Free energy of the Ising antiferromagnet on a two-dimensional net with coordination 4 and 6

The infinite net has sites A, B, C and D in each cell (x,y). The bonds are A–C, A–C(0,−1), A–D, A–D(0,−1), B–B(0,1), B–C(1,0), B–C(1,−1), B–D, B–D(0,−1), D–D(0,1) and their translates, where a bare letter means cell 0. Each site has a spin + or −, and δᵢⱼ is 1 for equal spins and 0 otherwise. The Boltzmann weight has a factor (3/5)^δᵢⱼ for each bond. Up to a shift of the energy's zero, that is H = −ΣJσᵢσⱼ with βJ = −0.255. Z sums these weights on a box of N sites with free boundaries. Bound p = lim (ln Z)/N, which is −βf per site.

Bounds are rounded outwards (lower ones down, upper ones up). Gaps and percentages come from the printed numbers.

The best product state found is uniform. By Gibbs–Bogoliubov, p is at least any state's entropy plus its mean log weight, here ln 2 + (5/4) ln(3/5), so p ≥ 0.0546.

Order the sites by y, then x, then letter, and write the weight as a product of one factor W per site, which depends on that site and on a few earlier ones, its shield. Summing over the last site turns its W into a number R(shield), and so on backwards, so each site multiplies Z by between min R and max R. Moving a positive factor from some sites in one W to their translates in another leaves p unchanged, and can make R more even. Each site is numbered 0, and its shield 1, 2, … is the first k of its list, but always includes those before the semicolon, with which it interacts.
A: D(0,−1), C(0,−1); B(−1,0), C(1,−1), D(−1,0), B(0,−1), D(1,−1), C(−1,0), C(2,−1), B(1,−1)
B: C(1,−1), D(0,−1), B(0,−1); A, D(1,−1), B(−1,0), D(−1,0), C(2,−1), B(1,−1), D(2,−1)
C: A, B(−1,0); D(−1,0), B, D(0,−1), C(−1,0), D(−2,0), D(1,−1), B(−2,0), C(1,−1)
D: B, A, D(0,−1); C, D(−1,0), D(1,−1), B(−1,0), C(1,−1), C(2,−1), B(1,−1)
Shield states are listed up to reversing all spins.

With nothing moved, only the sites that interact with site 0 matter.
A: W = (3/5)^(δ₀₁ + δ₀₂), so R(++) = 9/25 + 1 = 34/25, R(+−) = 2×3/5 = 6/5.
B: W = (3/5)^(δ₀₁ + δ₀₂ + δ₀₃), so R(+++) = 27/125 + 1 = 152/125, R(++−) = R(+−+) = R(+−−) = 9/25 + 3/5 = 24/25.
C: W = (3/5)^(δ₀₁ + δ₀₂), so R(++) = 9/25 + 1 = 34/25, R(+−) = 2×3/5 = 6/5.
D: W = (3/5)^(δ₀₁ + δ₀₂ + δ₀₃), so R(+++) = 27/125 + 1 = 152/125, R(++−) = R(+−+) = R(+−−) = 9/25 + 3/5 = 24/25.
Hence 6/5 × 24/25 × 6/5 × 24/25 ≤ e^(4p) ≤ 34/25 × 152/125 × 34/25 × 152/125, and 0.070 ≤ p ≤ 0.252.

At k = 2, move factors from 1,3 of B to 0,2 of C; 2,3 of B to 0,1 of D; 2,3 of D to 0,1 of A and 1,3 of D to 0,2 of B.
A: W = (3/5)^(δ₀₁ + δ₀₂) · (8/7)^δ₀₁, so R(++) = 72/175 + 1 = 247/175, R(+−) = 24/35 + 3/5 = 9/7.
B: W = (3/5)^(δ₀₁ + δ₀₂ + δ₀₃) · (7/8)^δ₁₃ · (9/10)^(−δ₀₂ + δ₂₃), so R(+++) = 0.1890 + 0.7875 = 0.9765, R(++−) = 0.400 + 0.600 = 1.000, R(+−+) = 0.3150 + 0.5833 = 0.8983, R(+−−) = 0.5400 + 0.3600 = 0.9000.
C: W = (3/5)^(δ₀₁ + δ₀₂) · (8/7)^δ₀₂, so R(++) = 72/175 + 1 = 247/175, R(+−) = 3/5 + 24/35 = 9/7.
D: W = (3/5)^(δ₀₁ + δ₀₂ + δ₀₃) · (10/9)^(δ₀₁ − δ₁₃) · (7/8)^δ₂₃, so R(+++) = 0.1890 + 0.7875 = 0.9765, R(++−) = 0.400 + 0.600 = 1.000, R(+−+) = 0.3600 + 0.5400 = 0.9000, R(+−−) = 0.5833 + 0.3150 = 0.8983.
Hence, rounding outwards, 9/7 × 0.8983 × 9/7 × 0.8983 ≤ e^(4p) ≤ 247/175 × 1.000 × 247/175 × 1.000, and 0.072 ≤ p ≤ 0.173.

At k = 3, move factors from 1,2 of B to 0,3 of C; 1,3 of B to 0,2 of C; 2,3 of B to 0,1 of D; 1,2 of C to 0,3 of A; 2,3 of D to 0,1 of A and 1,3 of D to 0,2 of B.
A: W = (3/5)^(δ₀₁ + δ₀₂) · (13/12)^δ₀₃ · (9/8)^δ₀₁, so R(+++) = 351/800 + 1 = 1151/800, R(++−) = 81/200 + 13/12 = 893/600, R(+−+) = 117/160 + 3/5 = 213/160, R(+−−) = 27/40 + 13/20 = 53/40.
B: W = (3/5)^(δ₀₁ + δ₀₂ + δ₀₃) · (10/11)^(−δ₀₂ + δ₁₂ + δ₂₃) · (8/9)^δ₁₃, so R(+++) = 0.17455 + 0.73462 ≈ 0.9092, R(++−) = R(+−−) = 0.3600 + 0.5455 = 0.9055, R(+−+) = 0.3200 + 0.5867 = 0.9067.
C: W = (3/5)^(δ₀₁ + δ₀₂) · (11/10)^δ₀₃ · (9/8)^δ₀₂ · (12/13)^δ₁₂, so R(+++) = 0.411 + 0.923 = 1.334, R(++−) = 0.374 + 1.015 = 1.389, R(+−+) = 0.660 + 0.675 = 1.335, R(+−−) = 0.600 + 0.743 = 1.343.
D: W = (3/5)^(δ₀₁ + δ₀₂ + δ₀₃) · (11/10)^(δ₀₁ − δ₁₃) · (8/9)^δ₂₃, so R(+++) = 0.192 + 0.808 = 1.000, R(++−) = 0.3960 + 0.6000 = 0.9960, R(+−+) = 0.3600 + 0.5455 = 0.9055, R(+−−) = 0.5867 + 0.3200 = 0.9067.
Hence, rounding outwards, 53/40 × 0.9054 × 1.334 × 0.9054 ≤ e^(4p) ≤ 893/600 × 0.9092 × 1.390 × 1.001, and 0.092 ≤ p ≤ 0.159.

At k = 6, move factors from 1,2 of A to 0,4 of D; 1,2 of B to 0,3 of C; 1,3 of B to 0,2 of C; 2,3 of B to 0,1 of D; 1,2 of C to 0,3 of A; 2,3 of D to 0,1 of A; 1,2 of D to 0,4 of B and 1,3 of D to 0,2 of B.
A: W = (3/5)^(δ₀₁ + δ₀₂) · (12/13)^(−δ₀₃ + δ₁₂) · (17/15)^δ₀₁. The 32 sums run from R(+−−+++) = 0.680 + 0.650 = 1.330 to R(++−+++) = 0.377 + 1 = 1.377.
B: W = (3/5)^(δ₀₁ + δ₀₂ + δ₀₃) · (13/14)^(−δ₀₄ + δ₁₂) · (15/17)^δ₁₃ · (9/10)^(−δ₀₂ + δ₂₃). The 32 sums run from R(+−−−++) = 0.5400 + 0.3877 = 0.9277 to R(++−−++) = 0.3714 + 0.6000 = 0.9714.
C: W = (3/5)^(δ₀₁ + δ₀₂) · (14/13)^δ₀₃ · (17/15)^δ₀₂ · (12/13)^δ₁₂. The 32 sums run from R(+−++++) = 0.646 + 0.680 = 1.326 to R(++−+++) = 0.377 + 0.994 = 1.371.
D: W = (3/5)^(δ₀₁ + δ₀₂ + δ₀₃) · (13/12)^δ₀₄ · (10/9)^(δ₀₁ − δ₁₃) · (15/17)^δ₂₃ · (13/14)^δ₁₂. The 32 sums run from R(++++++) = 0.1917 + 0.7374 = 0.9291 to R(+++−++) = 0.1770 + 0.7988 = 0.9758.
Hence, rounding outwards, 1.330 × 0.9276 × 1.326 × 0.9291 ≤ e^(4p) ≤ 1.377 × 0.9715 × 1.371 × 0.9759, and 0.104 ≤ p ≤ 0.146.

Next, arbitrary moved factors are optimized for each side separately, the lower one by a local search. The upper bound is then the Markov entropy decomposition, which replaces the entropy per site by that of a site given its shield. Gaps are relative to Δ = p − 0.0546, the gain over uniformly random states, which is 0.0690 at the midpoint of the best bounds.
k | shield states | p ≥ | p ≤ | gap/Δ | time
2 | 12 | 0.074 | 0.168 | 136% | 0.1 s
3 | 16 | 0.095 | 0.147 | 75% | 0.1 s
4 | 32 | 0.113 | 0.133 | 29% | 0.1 s
5 | 64 | 0.1197 | 0.1277 | 12% | 0.1 s
6 | 128 | 0.1222 | 0.1252 | 4.3% | 0.2 s
7 | 256 | 0.1226 | 0.1248 | 3.2% | 0.2 s
8 | 512 | 0.12329 | 0.12394 | 0.94% | 0.4 s
9 | 1,024 | 0.12343 | 0.12380 | 0.54% | 0.8 s
10 | 2,048 | 0.12354 | 0.12369 | 0.22% | 3 s

The Bethe approximation, 0.1353, lies 17% of Δ above the best upper bound. At k = 8, the upper bound is 0.252 with nothing moved, no better with one-site factors, 0.12444 with pairs, no better with triples and 0.12394 with four-site factors, as with all factors.

The local distribution that attains the k = 10 upper bound has, uncertified, ⟨δᵢⱼ⟩ = 0.399, against 0.500 in the product state. With the weight (3/5)^(δᵢⱼ) changed to w^(δᵢⱼ), w = 10/17 gives p ≤ 0.10401 and w = 153/250 gives p ≤ 0.14353. As p is convex in ln w, with slope (5/2)⟨δᵢⱼ⟩, chords to p ≥ 0.12354 prove 0.3944 ≤ ⟨δᵢⱼ⟩ ≤ 0.4038, averaged over bonds. For the entropy s = p − (5/2)⟨δᵢⱼ⟩ ln(3/5) that means 0.627 ≤ s ≤ 0.640, out of ln 2 = 0.693.